Bose–Hubbard model on the Union Jack lattice at filling 3/2

Each site of the infinite Union Jack lattice (a square lattice of A sites, with a B site in every square joined to its corners) holds any number of bosons, n = b†b. An A site (1/2 of all) has 4 square bonds and 4 diagonal bonds, and a B site has 4 diagonal bonds.
H = −Σ_square K_ij − 2 Σ_diagonal K_ij + Σ u_i, with K_ij = b_i†b_j + h.c. and u = 20n(n − 1), to which B sites add 20n.
Bound e, the lowest energy per site at mean density ⟨n⟩ = 3/2.

Bounds and percentage ranges are rounded outwards (lower ends down, upper ends up). Gaps and other percentages come from the printed numbers.

Anderson's bound writes H as a sum of overlapping cluster Hamiltonians h, each at least its lowest level. A chemical potential handles the density: replacing u by v = u − 41n shifts e by −61.5. Each h conserves N = Σ n, so small N can be diagonalized (levels at or near the minimum are rounded down, to certified floors). For the tail of large N, h is bounded by a sum of one-site floors, since ±K_ij ≤ n_i + n_j.
A square bond has h = −K₁₂ + (1/12)(v₁ + v₂). On |2, 1⟩, |3, 0⟩ (symmetrized) it is [−107/12, −√3; −√3, −1/4]. For N = 0…4 the lowest levels are 0, −4.417, −7.77, −9.25, −9.252. For whole n the floor is (5/3)n² − (73/12)n ≥ 2n − 9.5 on each end, so h ≥ 2N − 19, which is at least −9 from N = 5 on.
A diagonal bond, from A to B, has h = −2K₁₂ + (1/6)v₁ + ¼v₂. On |0, 3⟩, |1, 2⟩, |2, 1⟩, |3, 0⟩ it is [57/4, −2√3, 0, 0; −2√3, −22/3, −4, 0; 0, −4, −49/4, −2√3; 0, 0, −2√3, −1/2]. For N = 0…4 the lowest levels are 0, −8.193, −13.85, −15.2085, −12.587. For whole n the floor is (10/3)n² − (73/6)n ≥ 5n − 21.5 on A and 5n² − 12.25n ≥ 5n − 14.5 on B, so h ≥ 5N − 36, which is at least −11 from N = 5 on.
So e ≥ 61.5 − 9.252 + 2 × (−15.2085) ≥ 21.831.

For the star of bonds around an A site, let h be 0.8u − 36.5n at the centre, plus the mean of 0.15u − 6.3n − 2K over its 4 square neighbours, plus the mean of 0.87u − 39n − 7.12K over its 4 diagonal neighbours. For N = 0…17 the lowest levels are 0, −36.93, −47.007, −54.507, −60.814, −65.995, −69.594, −71.825, −73.761, −75.453, −76.872, −77.856, −78.467, −78.776, −78.7952, −78.491, −77.835, −76.856, and none is below −75.577 from there to N = 26. For whole n the floor is 16n² − 61.62n ≥ 4n − 67.24 on the centre, 0.75n² − 2.825n ≥ 4n − 15.375 on each of 4 tips and 4.35n² − 11.53n ≥ 4n − 13.66 on each of 4 tips, so h ≥ 4N − 183.38, which is at least −75.38 from N = 27 on.
For the star of bonds around a B site, let h be 0.13u − 5.9n at the centre, plus the mean of 0.05u − 2.1n − 0.88K over its 4 diagonal neighbours. For N = 0…13 the lowest levels are 0, −3.368, −4.092, −4.742, −5.319, −5.806, −6.118, −6.309, −6.3954, −6.37, −6.211, −5.925, −5.524, −5.005. For whole n the floor is 2.6n² − 6.78n ≥ 0.76n − 4.94 on the centre and 0.25n² − 0.995n ≥ 0.76n − 3.02 on each of 4 tips, so h ≥ 0.76N − 17.02, which is at least −6.38 from N = 14 on.
The stars add up to H with u replaced by u − 44.9n, so e ≥ 67.35 + 1/2 × (−78.7952) + 1/2 × (−6.3954) ≥ 24.754.

Trial states bound e from above. The best Gutzwiller product of one-site states that was found has probabilities P(0), P(1), … ≈ 0.008, 0.298, 0.600, 0.091, 0.003, <0.001, … with |⟨b⟩| = 1.08 on A, and 0.044, 0.705, 0.242, 0.009, <0.001, … with |⟨b⟩| = 0.84 on B. From its unrounded amplitudes, on-site energy 35.389 and hopping −9.669 give e ≤ 25.720. Products of clusters of 2 sites, holding 1/4 of the diagonal bonds, give 25.653. Those of 3 sites, holding 1/6 of the square bonds and 1/3 of the diagonal bonds, give 25.619. Those of 4 sites, holding 1/4 of the square bonds and 1/2 of the diagonal bonds, give 25.558.

In the table, a cluster's bonds first have equal weights within a class, each with its share of its ends. Then each u, n and bond gets its own weight. The chemical potential is optimized for every entry. Sectors up to the listed N (lower for a row's smaller clusters) are certified one by one, on symmetric states, which hold the lowest level by Perron–Frobenius. Gaps from the reweighted bounds to 25.558 are relative to T = 9.75, the size of the hopping energy in the cluster product.
clusters | sites | N ≤ | states in the largest sector | e ≥ (equal) | e ≥ (reweighted) | gap | seconds
bonds | 2, 2 | 24 | 25 | 21.831 | 22.022 | 36% | 0.2
triangles | 3 | 8 | 25 | 23.520 | 23.520 | 21% | 0.08
two triangles on one bond | 4, 4 | 10 | 161 | 23.930 | 24.158 | 14% | 0.5
stars | 9, 5 | 27 | 151832 | 24.677 | 24.761 | 8.2% | 180

Once averaged over the lattice's symmetries, a state has the same ⟨n⟩, ⟨u⟩ and ⟨K⟩ throughout each class, and reweighting exploits that. The optimum of the equally weighted stars has these uncertified averages:
part | averages | its best share of the class's u or K
α: 1 A site of degree 8 | ⟨n⟩ = 1.80, ⟨u⟩ = 36.27 | 0.80
β: 4 A sites of degree 1 | ⟨n⟩ = 1.84, ⟨u⟩ = 37.84 | 0.15
γ: 4 B sites of degree 1 | ⟨n⟩ = 1.21, ⟨u⟩ = 34.63 | 0.87
4 square bonds α–β | ⟨K⟩ = 2.48 | 1.00
4 diagonal bonds α–γ | ⟨K⟩ = 1.98 | 0.89
δ: 1 B site of degree 4 | ⟨n⟩ = 1.21, ⟨u⟩ = 34.87 | 0.13
ε: 4 A sites of degree 1 | ⟨n⟩ = 1.75, ⟨u⟩ = 32.51 | 0.05
4 diagonal bonds δ–ε | ⟨K⟩ = 1.95 | 0.11
After reweighting, ⟨u⟩ = 35.74 on A sites, ⟨u⟩ = 34.20 on B sites, ⟨K⟩ = 2.32 on square bonds and ⟨K⟩ = 1.97 on diagonal bonds. Leaving the weights of n, of u or of the bonds unoptimized gives 24.694, 24.692 or 24.730. With all weights free, also making equivalent sites agree on every P(n) up to n = 5 gives 24.762. Thus 24.762 ≤ e ≤ 25.558, and the Gutzwiller bound is too high by 1.6% to 9.9% of T.

With the hopping scaled by s, using reweighted two triangles on one bond:
s | e ≥ | Gutzwiller e ≤ | its largest |⟨b⟩|
1/4 | 29.706 | 30.001 | <0.01
1/2 | 28.612 | 29.615 | 0.78
3/4 | 26.657 | 27.954 | 1.00
5/4 | 21.355 | 23.166 | 1.13
3/2 | 18.359 | 20.394 | 1.16
2 | 11.991 | 14.405 | 1.21
As e is concave in s, the true hopping energy at s = 1 is at least (11.991 − 25.558)/1 = −13.567 and at most (25.558 − 28.612)/0.5 = −6.108.